9 repelling beads joined by 8 springs into a tree

Classical beads a to i move in three dimensions. Each of the springs ab, bc, bi, cd, cf, ch, de, fg has the energy r²/2, and each of the 36 pairs of beads adds −ln r, r being their distance. Springs can cross. Enclose the lowest energy E₀.

Bounds are rounded outwards (lower ones down, upper ones up), the best c down, and energies in other dimensions up. Unless stated otherwise, gaps come from the printed bounds.

For any w > 0, −ln r ≥ m(w) − wr²/2 with m = (1 + ln w)/2, and equality at w = 1/r². Giving each pair a weight w leaves Σ m(w) plus a quadratic form in the positions, with the matrix Ω = L − L(w), where L is the springs' graph Laplacian and L(w) that of the weights. So Ω ⪰ 0 proves E₀ ≥ Σ m(w).

Equal weights. The degrees are 1, 3, 4, 2, 1, 2, 1, 1, 1, and det(λ − L) = λ(λ − 1)(λ² − 3λ + 1)(λ⁵ − 12λ⁴ + 49λ³ − 81λ² + 50λ − 9). Its lowest nonzero root, 0.3047, must cover the eigenvalue 9w of L(w), so w = 0.03385 (rounded down) and E₀ ≥ −42.95.

Paths. There are 8, 11, 12, 5 pairs at graph distances D = 1, 2, 3, 4. Try w = c/D². By Cauchy–Schwarz a pair's r² is at most D times the sum of r² along a shortest path, so it loads each spring there by c/D, shared equally among such paths. The loads, divided by c, are
bc: 1 + 5/2 + 8/3 + 4/4 = 7.1667
cd cf: 1 + 4/2 + 6/3 + 3/4 = 5.75
ch: 1 + 3/2 + 4/3 = 3.8333
ab bi: 1 + 2/2 + 3/3 + 2/4 = 3.5
de fg: 1 + 1/2 + 3/3 + 3/4 = 3.25
Loads up to 1 keep Ω ⪰ 0, so c ≈ 0.1395. The unrounded c gives m ≈ −0.4847, −1.1779, −1.5833, −1.8710 and E₀ ≥ −45.19. Testing Ω directly allows c = 0.2207, for −36.94.

Free weights. E is convex in the Gram matrix of the beads, so its minimum in 8 dimensions is easy to find, and its unrounded distances give the best w, here rounded down.
pairs | D | r | w | m | r in 3D
ab bi | 1 | 1.720 | 0.338 | −0.0424 | 1.71–1.72
bc | 1 | 3.046 | 0.107 | −0.6175 | 3.05
cd cf | 1 | 2.518 | 0.157 | −0.4258 | 2.52
ch | 1 | 1.562 | 0.409 | 0.0530 | 1.56
de fg | 1 | 1.686 | 0.351 | −0.0235 | 1.69
ac ci | 2 | 4.552 | 0.0482 | −1.0162 | 4.55–4.56
ai | 2 | 2.018 | 0.245 | −0.2032 | 2.00
bd bf | 2 | 4.910 | 0.0414 | −1.0922 | 4.91
bh | 2 | 3.722 | 0.0721 | −0.8149 | 3.73
ce cg | 2 | 4.204 | 0.0565 | −0.9368 | 4.20
df | 2 | 4.019 | 0.0619 | −0.8911 | 4.02
dh fh | 2 | 3.102 | 0.103 | −0.6365 | 3.09
ad af di fi | 3 | 6.281 | 0.0253 | −1.3385 | 6.19–6.38
ah hi | 3 | 5.122 | 0.0381 | −1.1338 | 4.84–5.42
be bg | 3 | 6.423 | 0.0242 | −1.3607 | 6.43
dg ef | 3 | 5.457 | 0.0335 | −1.1981 | 5.46
eh gh | 3 | 4.628 | 0.0466 | −1.0331 | 4.62
ae ag ei gi | 4 | 7.697 | 0.0168 | −1.5432 | 7.57–7.83
eg | 4 | 6.702 | 0.0222 | −1.4038 | 6.71
Ω has the diagonal 0.247, 2.014, 2.961, 1.202, 0.432, 1.202, 0.432, 0.144, 0.247, and exact elimination finds only the positive pivots 0.247, 0.236, 0.479, 0.639, 0.004, 0.09, 0.001, 0.0007. So E₀ ≥ −33.203. Weights of 14 digits (<0.01 s) give −33.1541, and with the best of 150 descents in 3D,
−33.1541 ≤ E₀ ≤ −33.1453.

Relative to the spring energy, which the virial theorem fixes at 18, the gap is 54% with equal weights, 67% with paths, 21% with the best c and 0.049% with free weights. The relaxed optimum spans 4 dimensions (numerically), with Σx² = 62.6, 30.5, 3.90, 2.04 along its principal axes. The trial has Σx² = 62.7, 30.6, 5.83. Of the gap, from unrounded values, 0.2% is the quadratic form Ω, and the tangents lose 99.8%, led by the rows of ah (73.9%), ae (12.7%) and ad (11.3%). The best energies found in 1D (−27.6670) and in 2D (−32.8188) obey the same bound.